Bounding an observable with 2-RDM conditions: 6 electrons in 6 orbitals of the molecule N#[C][AlH][NH2]

The molecule CH₃AlN₂ (SMILES N#[C][AlH][NH2], with its heavy atoms numbered from the left). It lies in the xy plane. Bond lengths in Å: N1–C 1.15. We keep 6 electrons in 6 localized RHF/6-31G orbitals, and freeze the other 30. Filled in the mean field: 1 = sp(N1), 2 = πz(N1–C), 3 = π(N1–C). Empty: 4 = pz(Al), 5 = πz*(N1–C), 6 = π*(N1–C).

H = Σ h_pq E_pq + ½ Σ (pq|rs)(E_pq E_rs − δ_qr E_ps), where E_pq = a_p†a_q + b_p†b_q, and a and b annihilate up and down electrons. Our bounds are for this finite model, defined by these rounded integrals, with h_pq = h_qp, (pq|rs) = (qp|rs) = (rs|pq) and all others zero. All energies are in millihartree.
h11 = −3195, h22 = −2796, h33 = −2812, h44 = −917, h55 = −2495, h66 = −2481, h24 = 181, h25 = −397, h36 = −393, h45 = 97
(11|11) = 768, (11|22) = 473, (11|33) = 479, (11|44) = 145, (11|55) = 507, (11|66) = 502, (22|22) = 505, (22|33) = 467, (22|44) = 188, (22|55) = 522, (22|66) = 484, (33|33) = 510, (33|44) = 183, (33|55) = 486, (33|66) = 525, (44|44) = 308, (44|55) = 194, (44|66) = 192, (55|55) = 564, (55|66) = 520, (66|66) = 565
(12|12) = 41, (13|13) = 42, (14|14) = 1, (15|15) = 57, (16|16) = 56, (23|23) = 20, (24|24) = 8, (25|25) = 158, (26|26) = 15, (34|34) = 1, (35|35) = 16, (36|36) = 159, (45|45) = 4, (56|56) = 22
(11|24) = −38, (11|25) = 174, (11|36) = 174, (11|45) = −17, (22|24) = −40, (22|25) = 32, (22|36) = 28, (33|24) = −36, (33|25) = 32, (33|36) = 36, (44|24) = 13, (44|25) = −32, (44|36) = −30, (44|45) = 4, (55|24) = −41, (55|25) = 26, (55|36) = 24, (55|45) = 2, (66|24) = −37, (66|25) = 20, (66|36) = 21, (66|45) = 2
(12|14) = −4, (12|15) = 45, (13|16) = 46, (14|15) = −4, (23|26) = 2, (23|34) = −2, (23|35) = 2, (23|56) = 19, (24|25) = −6, (24|36) = −6, (24|45) = −1, (25|36) = 128, (25|45) = −19, (26|35) = 16, (26|46) = −2, (34|56) = −2, (35|46) = −2, (35|56) = 1, (36|45) = −15

We want two-sided bounds on A = n3, the number of electrons in π(N1–C), in the lowest singlet. Which conditions matter for it? The variational 2-RDM (two-electron reduced density matrix) lower bound, or bootstrap, is a semidefinite program. Its unknowns are the one- and two-body moments (expectation values), and it minimizes ⟨H⟩ under conditions that the true state meets. The moments that it finds, the minimizer, need not be those of any state. They can be taken real, and averaged over spin rotations and the changes of orbitals' signs that leave H unchanged. We start with the sum rules ⟨N⟩ = 6, ⟨E_pq N⟩ = 6⟨E_pq⟩ and ⟨S²⟩ = 0, and with ⟨O†O⟩ ≥ 0 for every O that removes two electrons (the P condition), adds two (Q) or moves one (G). To bound A, we minimize ⟨A⟩ or ⟨−A⟩ instead, with the ceiling ⟨H⟩ ≤ −10440.42, which is just above the energy of the trial state. At each step we try further conditions, going on to larger ones, up to a limit, if none gains much. We shortlist them by their results, and from that list keep the cheapest that narrows the range at least three quarters as much as the best. Tables also give the gain in the energy bound.

For orbital 1, say, α1 = a1†a1, β1 = b1†b1, α1′ = 1 − α1, n1 = E11, m1 = 2 − n1, S1 is its spin, and z1, s1 and d1 project on zero, single and double occupation. A configuration lists the number of electrons in each orbital. We compare with a trial state, here the lowest singlet eigenvector, at −10440.426. Its main configurations, with their weights rounded down, are 222000 93.3%, 211011 2.4%, 202020 1.8%, 220002 1.7%, 200022 0.18%, 022020 0.16%. Numbers are computed in floating point unless they are called proved. Proved bounds are rounded outwards. Unproved energies and gains can be off by 1 in their last digit, as we round them so that they add up. Working uses the printed numbers, an expectation value given without working uses the unrounded moments, and a 0 may be a small number rounded.

The trial state has ⟨A⟩ = 1.9356. Adding λA to H, made Hermitian, would change its energy by λ⟨A⟩ − ½χλ² to second order, with χ = 0.187 per hartree. So actual states with a small extra energy g can shift ⟨A⟩ by about √(2χg). P, Q and G bound the energy by −10443.945, which is g = 3.525 below the ceiling, and that suggests a range of ±0.0363. Diagonalizing H + λA for all λ shows that actual singlet states within that g shift it by −0.0426 and +0.0305 at most.

Step 1. The range is 1.8846 to 1.9619, a width of 0.0773. We always look at the end that is further from the trial state's value. Here that is the lower end, the minimizer of ⟨A⟩. We show a few of the moments, rounded, in units of 10⁻⁴. We mostly pick ones that differ a lot from the trial state's, or that A or a test below depends on.
moment | meaning | trial state | minimizer
d6 | π*(N1–C) doubly occupied | 214 | 426
m3 | holes in π(N1–C) | 644 | 1154
n3 | electrons in π(N1–C) | 19356 | 18846
n6 | electrons in π*(N1–C) | 675 | 1155
m3n6 | holes in π(N1–C) times electrons in π*(N1–C) | 1029 | 1978
S2·S3 | spin correlation of πz(N1–C) and π(N1–C) | −82 | −162
E63² | a pair from π(N1–C) to π*(N1–C) | −2688 | −3867
Against the trial state, the minimizer changes the terms of H that move no electrons by +29.88. Among the others, it saves most on moving a pair from π(N1–C) to π*(N1–C) (−18.74), then two electrons from πz(N1–C) and π(N1–C) to πz*(N1–C) and π*(N1–C) (−12.81).

To find the numbered tests, we scan thousands of simple inequalities at the minimizer, and pick a few that it breaks, favouring short ones with a large estimated gain.

(1) The spin of πz(N1–C) can't pair fully with π(N1–C) and πz*(N1–C) at once. They have spin j ≤ 1, and its product with a spin ½ is at least −(j + 1)/2. So S2·(S3 + S5) ≥ −s2.
⟨s2 + S2·S3 + S2·S5⟩ = 324 + (−162) + (−186) = −24, which is impossible. The trial state gives 9.8.

Erdahl's T1 condition is ⟨O†O + OO†⟩ ≥ 0 for any sum O of products of three annihilators. The three-body terms cancel.
(2) This tests the amplitude for moving a pair from sp(N1) to π(N1–C) with the T1 operators u = a3b3a6, v = a2a3b5 and w = a1b1a6, writing (u,v) for ⟨u†v + vu†⟩.
(u,u) = ⟨α3β3α6 + α3′β3′α6′⟩ = ⟨½ n6 + z3 − ½ m3n6⟩ = ½(1155) + 406 − ½(1978) = −5.5, which is already impossible
(v,v) = ⟨α2α3β5 + α2′α3′β5′⟩ = ⟨½ n5 + ¼ m2m3 − ¼ m2n5 − ¼ m3n5 + ⅓ S2·S3 − ⅓ S2·S5 − ⅓ S3·S5⟩ = ½(836) + ¼(410) − ¼(1270) − ¼(424) + ⅓(−162) − ⅓(−186) − ⅓(91) ≈ 75
(w,w) = ⟨α1β1α6 + α1′β1′α6′⟩ = ⟨½ n6 + z1 − ½ m1n6⟩ = ½(1155) + 47 − ½(122) = 563.5
(u,v) = ⟨a6†b3†b5a2⟩ = ⟨⅙ E32E65 + ⅓ E62E35⟩ = ⅙(−108) + ⅓(−18) = −24
(u,w) = ⟨a3†b3†b1a1⟩ = ⟨½ E31²⟩ = ½(199) = 99.5
(v,w) = 0
For O = 7u + 2v − w, (O,O) = 49(−5.5) + 4(75) + 563.5 + 28(−24) − 14(99.5) − 4(0) = −1471, which is impossible. The trial state gives 375.

(3) The spin of πz(N1–C) can couple to π*(N1–C) only while that holds one electron, and S2·S6 is −¾ in a singlet and ¼ in a triplet. So S2·S6 ≤ ¼ s6.
⟨¼ s6 − S2·S6⟩ = ¼(303) − 104 = −28.25, which is impossible. The trial state gives 8.1.

T2 is like T1, but for products of a creator followed by two annihilators. Braces limit O to some orbitals. Doublet or quartet limits O to that spin. We can ask that a few orbitals have a positive reduced density matrix, with only the electron numbers and spins that the other orbitals can complete. Its higher moments are new unknowns, shared with any other condition on those orbitals. The Brillouin conditions are ⟨[H, E_pq]⟩ = 0, which holds in any eigenstate.
A condition's cost is its number of Lagrange multipliers: one for an equation or inequality, and r(r + 1)/2 for each spin block with r rows, which makes 2034 for P, Q and G.
To search for good orbitals for a type of condition, we estimate the gains of many choices for the end that we look at, solve with up to three of the most promising, and list the best for that end. Other candidates may just take the orbitals of a numbered test. In all we solve with 17 conditions, and list 11. From a long list like this one we also drop some at random, but never the best of all for that end.
condition | cost | energy gain | least ⟨A⟩ | greatest ⟨A⟩ | width
(3) alone | 1 | 0.030 | 1.8856 | 1.9619 | 0.0763
(2) alone | 1 | 0.120 | 1.8859 | 1.9619 | 0.0760
(1) alone | 1 | 0.005 | 1.8852 | 1.9619 | 0.0767
(2) with any coefficients | 6 | 0.135 | 1.8859 | 1.9618 | 0.0759
Brillouin conditions | 15 | 0.000 | 1.8846 | 1.9619 | 0.0773
(3) for every choice of orbitals | 30 | 0.034 | 1.8858 | 1.9618 | 0.0760
(1) for every choice of orbitals | 60 | 0.018 | 1.8854 | 1.9618 | 0.0764
density matrix of {1,3,6} | 105 | 0.245 | 1.8869 | 1.9613 | 0.0744
T1 on {1,2,3,6} | 220 | 0.172 | 1.8869 | 1.9617 | 0.0748
quartet T2 on {2,3,5,6} | 300 | 0.862 | 1.8937 | 1.9594 | 0.0657
density matrices of {1,2,5}, {1,2,6} and {1,3,6} | 315 | 0.344 | 1.8891 | 1.9609 | 0.0718
The Brillouin conditions close 0% of the energy gap, and 0% of the range. We keep quartet T2 on {2,3,5,6}.

Step 2. We look at the lower end, the minimizer of ⟨A⟩.
moment | meaning | trial state | minimizer
m3 | holes in π(N1–C) | 644 | 1063
n3 | electrons in π(N1–C) | 19356 | 18937
n6 | electrons in π*(N1–C) | 675 | 1072
z1 | sp(N1) empty | 35 | 42
E63² | a pair from π(N1–C) to π*(N1–C) | −2688 | −3623

T2′ extends T2 by letting each of its two squares add its own single annihilators, on any of the same orbitals, to O.
(4) This tests the amplitude for moving an electron from π(N1–C) to π*(N1–C) with the T2′ operators u = b1†a1b6, v = α1′a3 and w = β1′a3.
(u,u) = ⟨α1β1′β6 + α1′β1β6′⟩ = ⟨½ m1 − z1 − ⅔ S1·S6⟩ = ½(86) − 42 − ⅔(1) ≈ 0.3
(v,v) = ⟨α1′α3 + α1′α3′⟩ = ⟨½ m1⟩ = ½(86) = 43
(w,w) = ⟨β1′α3 + β1′α3′⟩ = ⟨½ m1⟩ = ½(86) = 43
(u,v) = ⟨−a1†b6†b1a3⟩ = ⟨⅙ E63m1 − ⅓ E61E13⟩ = ⅙(35) − ⅓(9) ≈ 2.8
(u,w) = ⟨a1†b6†b1a3⟩ = ⟨−⅙ E63m1 + ⅓ E61E13⟩ = −⅙(35) + ⅓(9) ≈ −2.8
(v,w) = ⟨α1′β1′⟩ = ⟨z1⟩ = 42
For O = u − v + w, (O,O) = 0.3 + 43 + 43 − 2(2.8) + 2(−2.8) − 2(42) = −8.9, which is impossible. The trial state gives 0.

Three sets in braces give the orbitals for each of O's three factors.
We solve with 25 conditions, and list 10.
condition | cost | energy gain | least ⟨A⟩ | greatest ⟨A⟩ | width
Brillouin conditions | 15 | 0.017 | 1.8939 | 1.9593 | 0.0654
quartet T2 on {1,3,6} | 45 | 0.004 | 1.8938 | 1.9594 | 0.0656
T2′ on {1}†{1}{3,6} | 58 | 0.015 | 1.8939 | 1.9593 | 0.0654
density matrix of {1,3,6} | 105 | 0.086 | 1.8951 | 1.9591 | 0.0640
quartet T2 on {1}†{1,2,3,5,6}{2,3,4,5,6} | 120 | 0.044 | 1.8942 | 1.9593 | 0.0651
T1 on {1,3}{2,6}{1,3,5} | 157 | 0.027 | 1.8944 | 1.9593 | 0.0649
T1 on {1,2,3,5,6} | 875 | 0.212 | 1.8960 | 1.9586 | 0.0626
density matrices of {1,3,5,6} and {2,3,5,6} | 1720 | 1.484 | 1.9106 | 1.9532 | 0.0426
T2 on {1,2,3}†{1,3,6}{2,3,5,6} | 2208 | 0.077 | 1.8947 | 1.9592 | 0.0645
all of T1 | 2695 | 0.320 | 1.8972 | 1.9581 | 0.0609
We keep the density matrices of {1,3,5,6} and {2,3,5,6}.

Step 3. We look at the lower end, the minimizer of ⟨A⟩. The unit is now 10⁻⁵.
moment | meaning | trial state | minimizer
m3 | holes in π(N1–C) | 6437 | 8937
n3 | electrons in π(N1–C) | 193563 | 191063
z1 | sp(N1) empty | 347 | 386
S1·S4 | spin correlation of sp(N1) and pz(Al) | 0 | −67
E63² | a pair from π(N1–C) to π*(N1–C) | −26882 | −32596

(5) W = S1·S4 − S1·S5 vanishes unless sp(N1) has an unpaired electron. If only orbital 4 has one too, W ≥ −¾, and if only 5 has, W ≥ −¼. If both have, W is 0 in the quartet and ±½√3 in the doublets. So, rounding down, W ≥ −⅞ s1.
⟨⅞ s1 + S1·S4 − S1·S5⟩ = ⅞(68) + (−67) − 14 = −21.5, which is impossible. The trial state gives 0.

(6) The spin of pz(Al) can couple to sp(N1) only while that holds one electron. So S1·S4 ≥ −¾ s1.
⟨¾ s1 + S1·S4⟩ = ¾(68) + (−67) = −16, which is impossible. The trial state gives 0.

The stability condition is ⟨[O†, [H, O]]⟩ ≥ 0 for every combination O of the E_pq, which keeps N and S and so can't lower the energy.
We solve with 14 conditions, and list 10.
condition | cost | energy gain | least ⟨A⟩ | greatest ⟨A⟩ | width
(5) alone | 1 | 0.007 | 1.9108 | 1.9532 | 0.0424
(6) alone | 1 | 0.007 | 1.9108 | 1.9532 | 0.0424
Brillouin conditions | 15 | 0.219 | 1.9132 | 1.9519 | 0.0387
density matrix of {1,4} | 15 | 0.007 | 1.9108 | 1.9532 | 0.0424
(5) for every choice of orbitals | 120 | 0.007 | 1.9108 | 1.9532 | 0.0424
density matrices of {1,2,4} and {1,4,5} | 210 | 0.036 | 1.9113 | 1.9530 | 0.0417
doublet T2 on {1,2,5}†{1,4}{2,4,5} | 561 | 0.013 | 1.9109 | 1.9531 | 0.0422
stability condition | 666 | 0.000 | 1.9106 | 1.9532 | 0.0426
T1 on {1,5}{1,2,3}{2,4,5,6} | 808 | 0.039 | 1.9114 | 1.9531 | 0.0417
density matrix of {1,2,4,5} | 860 | 0.469 | 1.9171 | 1.9498 | 0.0327
We keep the density matrix of {1,2,4,5}.

Step 4. We look at the lower end, the minimizer of ⟨A⟩. The unit is now 10⁻⁴.
moment | meaning | trial state | minimizer
m3 | holes in π(N1–C) | 644 | 829
n3 | electrons in π(N1–C) | 19356 | 19171
n6 | electrons in π*(N1–C) | 675 | 849
E63² | a pair from π(N1–C) to π*(N1–C) | −2688 | −3136
E52E63 | electrons from πz(N1–C) to πz*(N1–C) and from π(N1–C) to π*(N1–C) | −2951 | −3108

A triangle inequality says that the probabilities of an occupation pattern on three spin orbitals and of its opposite have a nonnegative sum.
We solve with 12 conditions, and list 9.
condition | cost | energy gain | least ⟨A⟩ | greatest ⟨A⟩ | width
Brillouin conditions | 15 | 0.176 | 1.9198 | 1.9482 | 0.0284
quartet T1 | 210 | 0.001 | 1.9171 | 1.9498 | 0.0327
T1 on {1,2,3,4} | 220 | 0.000 | 1.9171 | 1.9498 | 0.0327
density matrices of {1,2,3}, {1,2,6}, {1,3,4} and {1,4,6} | 420 | 0.000 | 1.9171 | 1.9498 | 0.0327
all triangle inequalities | 440 | 0.000 | 1.9171 | 1.9498 | 0.0327
quartet T2 on {3,5,6}†{2,4,5,6}{3,4,5,6} | 465 | 0.007 | 1.9173 | 1.9498 | 0.0325
density matrix of {2,3,4,5} | 860 | 0.291 | 1.9219 | 1.9470 | 0.0251
all of T1 | 2695 | 0.064 | 1.9182 | 1.9494 | 0.0312
T2′ on {2,3,4,5,6}†{3,5,6}{3,4,5,6} | 4120 | 0.103 | 1.9186 | 1.9489 | 0.0303
We keep the density matrix of {2,3,4,5}.

For comparison, we add whole conditions to P, Q and G in place of ours.
condition | cost | energy gap | width | width with the Brillouin conditions too
all of T1 | 2695 | 2.430 | 0.0621 | 0.0621
all of T2′ | 30201 | 0.835 | 0.0349 | 0.0349

For the conditions that we kept, the Lagrange multipliers write A and −A as constants plus terms with nonnegative expectation values (sum-of-squares certificates, too long to print). Rounding them and the trial state, checking in exact arithmetic and rounding the result outwards proves 1.9218 ≤ ⟨A⟩ ≤ 1.9470.